The critical coupling of a confined well on the line

(a) A particle on the line is kept in |x| < 1, with ψ = 0 at |x| = 1. It has H = p² − λv, with ħ = 1 and v = (1 − 2|x|)². Enclose the coupling λ₁ above which it has a negative level.
(b) Enclose the coupling λ₁ above which it has a negative level among odd states. The rest is as in (a).

Bounds are rounded outwards (lower ones down, upper ones up), and β is rounded up. Gaps and percentages come from the rounded numbers as printed.

(a) The lowest state f is even, so work on 0 < x < 1. The wall sets f(1) = 0. Let G invert f ↦ −f″; here Gxⁿ = (1 − xⁿ⁺²)/((n + 1)(n + 2)). Then 1/λ₁ is the top eigenvalue of the positive Birman–Schwinger operator K = Gv. The trace of K is (Gv)(0) = 1/2 − 2/3 + 1/3 = 1/6, so λ₁ ≥ 6.

For f > 0 and g = Kf, −g″ = vf, so Barta's inequality and the Rayleigh quotient of g give inf f/g ≤ λ₁ ≤ ∫vfg/∫vg². Integrals use ∫xⁿ = 1/(n + 1) with the weight.

With f = 1 − x², vf = 1 − 4x + 3x² + 4x³ − 4x⁴ and g = (1/60)h, where h = 9 − 30x² + 40x³ − 15x⁴ − 12x⁵ + 8x⁶.
  (9 + 9x − 21x² + 19x³ + 4x⁴ − 8x⁵)(f/g − 20/3) = 140x² − 380x³/3 − 80x⁴/3 + 160x⁵/3 = (160/3)x³(x − 1/4)² + x²(140 − 130x) ≥ 0
  ∫vfh = 9 − 18 − 1 + 49 − 301/5 + 8 + 291/7 − 36 + 4 + 8 − 32/11 = 563/385
  ∫vh² = 81 − 162 − 72 + 720 − 882 − 376 + 15628/7 − 2690 + 11281/9 + 394 − 8956/11 + 1048/3 + 448/13 − 512/7 + 256/15 = 565438/45045
So λ₁ ≥ 20/3 > 6.6666 and λ₁ ≤ 60·(563/385)/(565438/45045) < 6.9898.

By the trace, K's other eigenvalues are at most 1/6 − 282719/1976130 ≤ 0.024 = β. This f has ∫vf² = 1 − 2 + 2/3 + 2 − 7/5 − 2/3 + 4/7 = 6/35, and Temple's inequality for K gives λ₁ ≥ (∫vfg − β∫vf²)/(∫vg² − β∫vfg) = (563/23100 − 0.024·(6/35))/(282719/81081000 − 0.024·(563/23100)) > 6.9808.

So 6.9808 ≤ λ₁ ≤ 6.9898, a gap of 0.13% of λ₁ itself. Numerically (uncertified) λ₁ ≈ 6.98627. On the same scale the lower bounds 6.0000, 6.6666 and 6.9808 miss it by 14%, 4.6% and 0.078%, and the upper by 0.051%.

(b) Writing ψ = xf(|x|) makes f a radial function in 3 dimensions, with ∇²f = f″ + 2f′/x and weight x². Below, x stands for |x|. Let G invert f ↦ −∇²f; here Gxⁿ = (1 − xⁿ⁺²)/((n + 2)(n + 3)). The trace of K is (Gv)(0) = 1/6 − 1/3 + 1/5 = 1/30, so λ₁ ≥ 30.

For f > 0 and g = Kf, −∇²g = vf, so Barta's inequality and the Rayleigh quotient of g give inf f/g ≤ λ₁ ≤ ∫vfg/∫vg². Integrals use ∫xⁿ = 1/(n + 3) with the weight.

With f = 1 − x², vf = 1 − 4x + 3x² + 4x³ − 4x⁴ and g = (1/420)h, where h = 9 − 70x² + 140x³ − 63x⁴ − 56x⁵ + 40x⁶.
  (9 + 9x − 61x² + 79x³ + 16x⁴ − 40x⁵)(f/g − 140/3) = 8540x²/3 − 11060x³/3 − 2240x⁴/3 + 5600x⁵/3 = x²(x − 5/6)²(21280/9 + 5600x/3) + x²(97580/81 − 9380x/9) ≥ 0
  ∫vfh = 3 − 9 − 43/5 + 76 − 869/7 + 42 + 305/3 − 114 + 148/11 + 32 − 160/13 = 1061/15015
  ∫vh² = 27 − 81 − 936/5 + 1260 − 1622 − 3199 + 42212/3 − 104396/5 + 138449/11 + 4025 − 144172/13 + 5440 + 3968/5 − 1520 + 6400/17 = 16633/36465
So λ₁ ≥ 140/3 > 46.6 and λ₁ ≤ 420·(1061/15015)/(16633/36465) < 65.1.

So 46.6 ≤ λ₁ ≤ 65.1, a gap of 29% of λ₁ itself. Numerically (uncertified) λ₁ ≈ 64.40. On the same scale the lower bounds 30.0 and 46.6 miss it by 53% and 28%, and the upper by 1.1%.